The Neumann gap of a polyomino of 17 squares

· · · · A · · ·
· · · · B · · ·
· · · · C · · ·
· · · D E F · ·
G H I J K L M ·
N · · · · O P Q

With ∂ψ/∂n = 0 on the boundary of these 17 unit squares, the continuum −∇² has λ₁ = 0. Bound λ₂. Where does the comparison with a graph lose?

Bounds are rounded outwards (lower ones down, upper ones up). Widths come from the printed bounds.

Let m be the mean of ψ on a square. Over adjacent pairs, Σ(m − m′)² ≤ ∫|∇ψ|², and the variance within the squares is at most ∫|∇ψ|²/π². Adding the variances between and within them gives 1/λ₂ ≤ 1/a + 1/π², where a is the gap of the squares' graph Laplacian.

Dropping DJ, FL and OP leaves a tree. Join every pair of squares by its path. By Cauchy–Schwarz, 17/a is at most the largest total length of the paths through one link.

link | smaller side | sizes | each side's summed distances to it | total length
EK | ABCDEF | 6, 11 | 8, 27 | 6×11 + 11×8 + 6×27 = 316
JK | GHIJN | 5, 12 | 10, 26 | 5×12 + 12×10 + 5×26 = 310
KL | LMOPQ | 5, 12 | 7, 29 | 5×12 + 12×7 + 5×29 = 289
IJ | GHIN | 4, 13 | 6, 38 | 4×13 + 13×6 + 4×38 = 282
HI | GHN | 3, 14 | 3, 51 | 3×14 + 14×3 + 3×51 = 237
LM | MPQ | 3, 14 | 3, 42 | 3×14 + 14×3 + 3×42 = 210
CE | ABC | 3, 14 | 3, 40 | 3×14 + 14×3 + 3×40 = 204
GH | GN | 2, 15 | 1, 65 | 2×15 + 15×1 + 2×65 = 175
MP | PQ | 2, 15 | 1, 56 | 2×15 + 15×1 + 2×56 = 157
BC | AB | 2, 15 | 1, 54 | 2×15 + 15×1 + 2×54 = 153
GN | N | 1, 16 | 0, 80 | 16 + 80 = 96
PQ | Q | 1, 16 | 0, 71 | 16 + 71 = 87
AB | A | 1, 16 | 0, 69 | 16 + 69 = 85
LO | O | 1, 16 | 0, 47 | 16 + 47 = 63
DE | D | 1, 16 | 0, 45 | 16 + 45 = 61
EF | F | 1, 16 | 0, 45 | 16 + 45 = 61

So a ≥ 17/316 and λ₂ ≥ 0.0535. The full Laplacian has the diagonal (1, 2, 2, 2, 4, 2, 2, 2, 2, 3, 3, 4, 2, 1, 2, 3, 1). With 0.106 taken off it, the pivots are 0.894, 0.775, 0.604, 1.89, 1.71, 1.31, 1.89, 1.37, 1.16, 1.27, 0.402, −4.22, 2.13, 0.181, 1.42, 1.13, 0.0068. Only L's is negative, so a > 0.106 and λ₂ ≥ 0.104. From above, try a bilinear ψ with these corner values:

  ·   ·   ·   ·  −8  −8   ·   ·   ·
  ·   ·   ·   ·  −8  −8   ·   ·   ·
  ·   ·   ·   ·  −6  −6   ·   ·   ·
  ·   ·   ·  −1  −3  −5  −6   ·   ·
 23  20  14   4  −1  −5  −7  −8   ·
 23  21  13   6  −1  −6  −8  −9 −10
 24  24   ·   ·   ·  −8  −8  −9 −10

Summed from A to Q, ∫|∇ψ|² = (0 + 24 + 34 + 156 + 64 + 16 + 40 + 298 + 444 + 226 + 124 + 30 + 12 + 34 + 16 + 6 + 6)/6 = 255, ∫ψ² = (2304 + 1776 + 916 + 78 + 472 + 1198 + 17050 + 10552 + 3300 + 256 + 442 + 1536 + 2310 + 19060 + 2032 + 2604 + 3252)/36 = 3841/2 and ∫ψ = 1/4. Without its mean, ψ gives λ₂ ≤ 0.133. On triangles of diameter h, Crouzeix–Raviart elements with Liu's correction, and conforming linear ones, give these lower and upper bounds:

h | edges | lower | upper | width/upper | time
1 | 117 | 0.112 | 0.132 | 15% | 8 ms
1/2 | 438 | 0.1176 | 0.1252 | 6.1% | 20 ms
1/4 | 1692 | 0.1197 | 0.1228 | 2.5% | 30 ms
1/8 | 6648 | 0.1206 | 0.1218 | 0.99% | 0.3 s (also bounding λ₃ to λ₆)

Test each step on an accurate normalized trial state, of energy 0.1212 (uncertified). Its Σ(m − m′)² is 0.107, which is 88% of that energy. Its means carry 99.1% of the norm, and their Rayleigh quotient on the graph is 0.108, against a ≈ 0.106. The largest jumps in m are 0.17 at IJ, 0.17 at HI, 0.11 at JK and 0.11 at GH.